Density-matrix bounds for the formamidinium ion (H₂NCHNH₂⁺) as its C–N bonds stretch, (8e, 7o)

The model geometry is planar C2v, with these bond lengths in Å: each C–N 1.31; N1–H1, N2–H4 1.01; N1–H2, N2–H5 1.01; C–H3 1.09. Angles: N2–C–N1 126°, H1–N1–C 120°, H2–N1–C 123°. Dihedral: N2–C–N1–H1 180°. From there C–N1 and C–N2 are set to r = 1.1, 1.31, 1.6, 1.9, 2.2 and 2.6 Å, the pieces moving rigidly. At each point H is the Coulomb Hamiltonian of 8 electrons in the 7 natural orbitals of a ¹A₁ CASSCF/cc-pVDZ solution, with 8 inner orbitals (5 a₁, 3 b₂) kept full. The orbitals are instead those of ¹A₂ at 2.2 and 2.6 Å. This finite model is defined by its integrals in double precision, and its lower bounds say nothing about the continuum.

Orbitals at 1.31 Å (C2v labels; main atomic weights):
1 (a₁): σ(C–N); N 2p 47%, C 2s 21%, C 2p 21%
2 (b₁): π(C–N); N 2p 61%, C 2p 39%
3 (b₂): σ(C–N); N 2p 47%, C 2p 41%
4 (a₂): nonbonding π; N 2p 99%
5 (b₁): π*(C–N); C 2p 59%, N 2p 38%
6 (a₁): σ*(C–N); C 2s 39%, N 2p 27%, C 2p 16%
7 (b₂): σ*(C–N); C 2p 51%, N 2p 27%

E(r) is H's lowest singlet eigenvalue, in millihartree (mEh) from −149.482 hartree. The correlation energy will mean its depth below Φ, the closed-shell determinant of these orbitals with most weight in that state (or the lowest, where none has any). How do the lower bounds hold up along this path, and do MP2 or coupled cluster fall below them?

Energy bounds are rounded outwards (lower ones down, upper ones up), and MP2, CCSD and CCSD(T) energies towards E. The bounds' gaps, and the percentages that follow, come from the printed numbers.

⟨H⟩ is linear in the one- and two-electron density matrices (the moments), so its minimum under conditions that every state obeys is a lower bound, here certified in interval arithmetic. The minimizing moments are called the optimum. With annihilators a, occupations n = a†a and their total N, ⟨B†B⟩ ≥ 0 for any linear combination B of monomials aa (D), a†a† (Q) or a†a (G). For aaa (T1) or a†aa (T2), the three-electron terms cancel in ⟨B†B + BB†⟩ ≥ 0. The moments are spin-invariant, and obey the sum rules ⟨X(N − 8)⟩ = ⟨XS_z⟩ = 0 for X = 1 or a†a.

Full CI gives the trial state Ψ, which is numerically exact, so the gaps below are the lower bounds' own slack.
r | state | natural occupations | weight of Φ | correlation energy | E ≤
1.1 Å | ¹A₁ | 1.99 1.99 1.99 1.98 0.03 0.01 0.01 | 0.98 | 57.2 | 105.900
1.31 Å | ¹A₁ | 1.98 1.98 1.98 1.97 0.05 0.02 0.02 | 0.96 | 81.4 | −81.035
1.6 Å | ¹A₁ | 1.96 1.96 1.95 1.95 0.09 0.06 0.04 | 0.91 | 125 | 27.477
1.9 Å | ¹A₁ | 1.92 1.91 1.90 1.89 0.18 0.13 0.07 | 0.82 | 184 | 204.72
2.2 Å | ¹A₂ | 1.98 1.97 1.37 1.02 1.01 0.63 0.04 | < 0.01 | 374 | 311.90
2.6 Å | ¹A₂ | 1.99 1.97 1.15 1.01 1.00 0.85 0.03 | < 0.01 | 332 | 359.20
At 2.2 Å and 2.6 Å, Φ is a poor reference. It may lie well above the Hartree–Fock determinant, which would make the relative gaps there look smaller.

Lower bounds, with each gap as a share of the correlation energy:
r | DQ | DQG | DQG+T1 | DQG+T1+T2
1.1 Å | −32.8 (242%) | 101.55 (7.6%) | 104.983 (1.6%) | 105.825 (0.13%)
1.31 Å | −298 (267%) | −87.11 (7.5%) | −82.755 (2.1%) | −81.289 (0.31%)
1.6 Å | −361 (311%) | 16.04 (9.1%) | 22.36 (4.1%) | 26.218 (1.0%)
1.9 Å | −553 (412%) | 179.3 (14%) | 189.04 (8.5%) | 199.07 (3.1%)
2.2 Å | −558 (233%) | 273.6 (10%) | 286.0 (6.9%) | 305.09 (1.8%)
2.6 Å | −526 (267%) | 334.2 (7.5%) | 343.54 (4.7%) | 356.64 (0.77%)
mean seconds | 0.05 | 0.1 | 0.2 | 0.8

Next is the DQG optimum, uncertified. An eigenvalue is the least value of a condition's mean square over B with coefficients of norm 1 (– if above −10⁻⁵). At 2.2 Å and 2.6 Å another singlet is so close that the optimum may resemble a mixture of states.
r | DQG gap | largest difference from Ψ's occupations | T1 eigenvalue | T2 eigenvalue | gap closed by T1
1.1 Å | 4.35 | 0.0034 | −0.0019 | −0.0027 | 79%
1.31 Å | 6.075 | 0.0068 | −0.0034 | −0.0046 | 72%
1.6 Å | 11.437 | 0.018 | −0.0080 | −0.012 | 55%
1.9 Å | 25.42 | 0.074 | −0.021 | −0.032 | 38%
2.2 Å | 38.3 | 0.13 | −0.039 | −0.054 | 32%
2.6 Å | 25.0 | 0.19 | −0.044 | −0.051 | 37%

At 1.31 Å, Ψ has the leading weights |2222000⟩ 0.959, |2220200⟩ 0.0093, |2211110⟩ 0.0056 (digits are occupations of that point's natural orbitals, in order). The DQG optimum violates T1, for example on orbitals 1, 3 [σ(C–N)] and 6, 7 [σ*(C–N)]. Take B₁ = a₇↑a₁↓a₁↑ and B₂ = a₆↑a₃↑a₁↓ (braces are anticommutators).
rounded mean of | Ψ | DQG
{B₁†, B₁} = n₁↑n₁↓n₇↑ + (1−n₁↑)(1−n₁↓)(1−n₇↑) = 1 − n₁↑ − n₁↓ − n₇↑ + n₁↑n₁↓ + n₁↑n₇↑ + n₁↓n₇↑ | 0.0064 | 0.0100
{B₂†, B₂} = n₁↓n₃↑n₆↑ + (1−n₁↓)(1−n₃↑)(1−n₆↑) | 0.0046 | 0.0004
{B₁†, B₂} = −[n₁↓ + (1−n₁↓)]a†₁↑a†₇↑a₆↑a₃↑ = −a†₁↑a†₇↑a₆↑a₃↑ | −0.0049 | −0.0045
In the last column the cross term's size exceeds the Cauchy–Schwarz limit √(0.0100×0.0004) = 0.0020. For B = B₁ + 2B₂, ⟨B†B + BB†⟩ = 0.0100 + 4×0.0004 − 4×0.0045 = −0.0064, against 0.0052 in Ψ. Alone, this 2×2 block gives E ≥ −86.98, closing 2.1% of the gap.

That optimum also violates T2, for example on orbitals 1, 3 [σ(C–N)], 4 [nonbonding π], 5 [π*(C–N)] and 6 [σ*(C–N)]. Take B₁ = a†₄↓a₃↑a₁↓ and B₂ = a†₅↓a₆↑a₁↓.
rounded mean of | Ψ | DQG
{B₁†, B₁} = n₁↓n₃↑(1−n₄↓) + (1−n₁↓)(1−n₃↑)n₄↓ = n₄↓ + n₁↓n₃↑ − n₁↓n₄↓ − n₃↑n₄↓ | 0.0135 | 0.0144
{B₂†, B₂} = n₁↓(1−n₅↓)n₆↑ + (1−n₁↓)n₅↓(1−n₆↑) | 0.0053 | 0.0005
{B₁†, B₂} = [n₁↓ + (1−n₁↓)]a†₃↑a†₅↓a₆↑a₄↓ = a†₃↑a†₅↓a₆↑a₄↓ | −0.0047 | −0.0054
In the last column the cross term's size exceeds the Cauchy–Schwarz limit √(0.0144×0.0005) = 0.0027. For B = B₁ + 2B₂, ⟨B†B + BB†⟩ = 0.0144 + 4×0.0005 − 4×0.0054 = −0.0052, against 0.0159 in Ψ. Alone, this 2×2 block gives E ≥ −87.08, closing 0.5% of the gap.

At 2.2 Å, where the DQG gap is largest in mEh, Ψ has the leading weights |2221100⟩ 0.552, |2211110⟩ 0.214, |2201120⟩ 0.192. The DQG optimum violates T1, for example on orbitals 1, 2 [σ(C–N)], 4 [on C] and 7 [σ*(C–N)]. Take B₁ = a₇↑a₄↑a₂↑ and B₂ = a₇↑a₂↑a₁↑.
rounded mean of | Ψ | DQG
{B₁†, B₁} = n₂↑n₄↑n₇↑ + (1−n₂↑)(1−n₄↑)(1−n₇↑) = 1 − n₂↑ − n₄↑ − n₇↑ + n₂↑n₄↑ + n₂↑n₇↑ + n₄↑n₇↑ | 0.005 | −0.001
{B₂†, B₂} = n₁↑n₂↑n₇↑ + (1−n₁↑)(1−n₂↑)(1−n₇↑) | 0.003 | −0.002
{B₁†, B₂} = −[n₂↑n₇↑ − (1−n₂↑)(1−n₇↑)]a†₄↑a₁↑ = (1 − n₂↑ − n₇↑)a†₄↑a₁↑ | 0.000 | 0.011
The last column's −0.002 for B₂ is already impossible, and the cross term makes it worse. For B = B₁ − B₂, ⟨B†B + BB†⟩ = −0.001 − 0.002 − 2×0.011 = −0.025, against 0.008 in Ψ. Alone, this 2×2 block gives E ≥ 274.1, closing 1.3% of the gap.

That optimum also violates T2, for example on orbitals 2 [σ(C–N)], 6 [π*(C–N)] and 7 [σ*(C–N)]. Take B₁ = a†₆↓a₇↑a₂↑ and B₂ = a†₇↓a₇↑a₆↑.
rounded mean of | Ψ | DQG
{B₁†, B₁} = n₂↑(1−n₆↓)n₇↑ + (1−n₂↑)n₆↓(1−n₇↑) = n₆↓ − n₂↑n₆↓ + n₂↑n₇↑ − n₆↓n₇↑ | 0.004 | 0.002
{B₂†, B₂} = n₆↑n₇↑(1−n₇↓) + (1−n₆↑)(1−n₇↑)n₇↓ | 0.005 | 0.002
{B₁†, B₂} = −[n₇↑ + (1−n₇↑)]a†₂↑a†₇↓a₆↓a₆↑ = −a†₂↑a†₇↓a₆↓a₆↑ | 0.000 | −0.007
In the last column the cross term's size exceeds the Cauchy–Schwarz limit √(0.002×0.002) = 0.002. For B = B₁ + B₂, ⟨B†B + BB†⟩ = 0.002 + 0.002 − 2×0.007 = −0.010, against 0.009 in Ψ. Alone, this 2×2 block gains next to nothing.

At 2.6 Å, Ψ has the leading weights |2221100⟩ 0.441, |2201120⟩ 0.294, |2211110⟩ 0.239. The DQG optimum violates T1, for example on orbitals 3 [π(C–N)], 4 [on C] and 6 [π*(C–N)]. Take B₁ = a₆↑a₃↓a₃↑ and B₂ = a₆↑a₄↓a₄↑.
rounded mean of | Ψ | DQG
{B₁†, B₁} = n₃↑n₃↓n₆↑ + (1−n₃↑)(1−n₃↓)(1−n₆↑) = 1 − n₃↑ − n₃↓ − n₆↑ + n₃↑n₃↓ + n₃↑n₆↑ + n₃↓n₆↑ | 0.001 | 0.022
{B₂†, B₂} = n₄↑n₄↓n₆↑ + (1−n₄↑)(1−n₄↓)(1−n₆↑) | 0.003 | 0.020
{B₁†, B₂} = [n₆↑ + (1−n₆↑)]a†₃↑a†₃↓a₄↓a₄↑ = a†₃↑a†₃↓a₄↓a₄↑ | 0.000 | 0.035
In the last column the cross term's size exceeds the Cauchy–Schwarz limit √(0.022×0.020) = 0.021. For B = B₁ − B₂, ⟨B†B + BB†⟩ = 0.022 + 0.020 − 2×0.035 = −0.028, against 0.004 in Ψ. Alone, this 2×2 block gains next to nothing.

MP2, CCSD (iterated from the CISD amplitudes) and CCSD(T) are floating-point values for the same H, on the restricted Hartree–Fock solution that Φ relaxes to. A – means that the method was not run, the reference being too poor, or did not converge.
r | HOMO–LUMO gap (hartree) | MP2 | CCSD | CCSD(T)
1.1 Å | 0.92 | 116.1 | 106.53 | 106.038
1.31 Å | 0.72 | −65.3 | −79.37 | −80.65
1.6 Å | 0.54 | 55.1 | 32.6 | 28.69
1.9 Å | 0.44 | 263.9 | 216.3 | 206.9
2.2 Å | – | – | – | –
2.6 Å | – | – | – | –
All the values shown lie above the upper bounds, and so above E.

One point's lower bound and another's upper bound enclose E(2.6 Å) − E(1.31 Å), which the trial energies put at 440.235.
conditions | at least | at most | width over that
DQG | 334.2 − (−81.035) = 415.235 | 359.20 − (−87.11) = 446.31 | 7.1%
DQG+T1 | 343.54 − (−81.035) = 424.575 | 359.20 − (−82.755) = 441.955 | 3.9%
DQG+T1+T2 | 356.64 − (−81.035) = 437.675 | 359.20 − (−81.289) = 440.489 | 0.64%
DQG proves that 1.31 Å is the lowest of these points in this orbital space, whereas DQ cannot rule out 1.6 Å, 1.9 Å, 2.2 Å or 2.6 Å.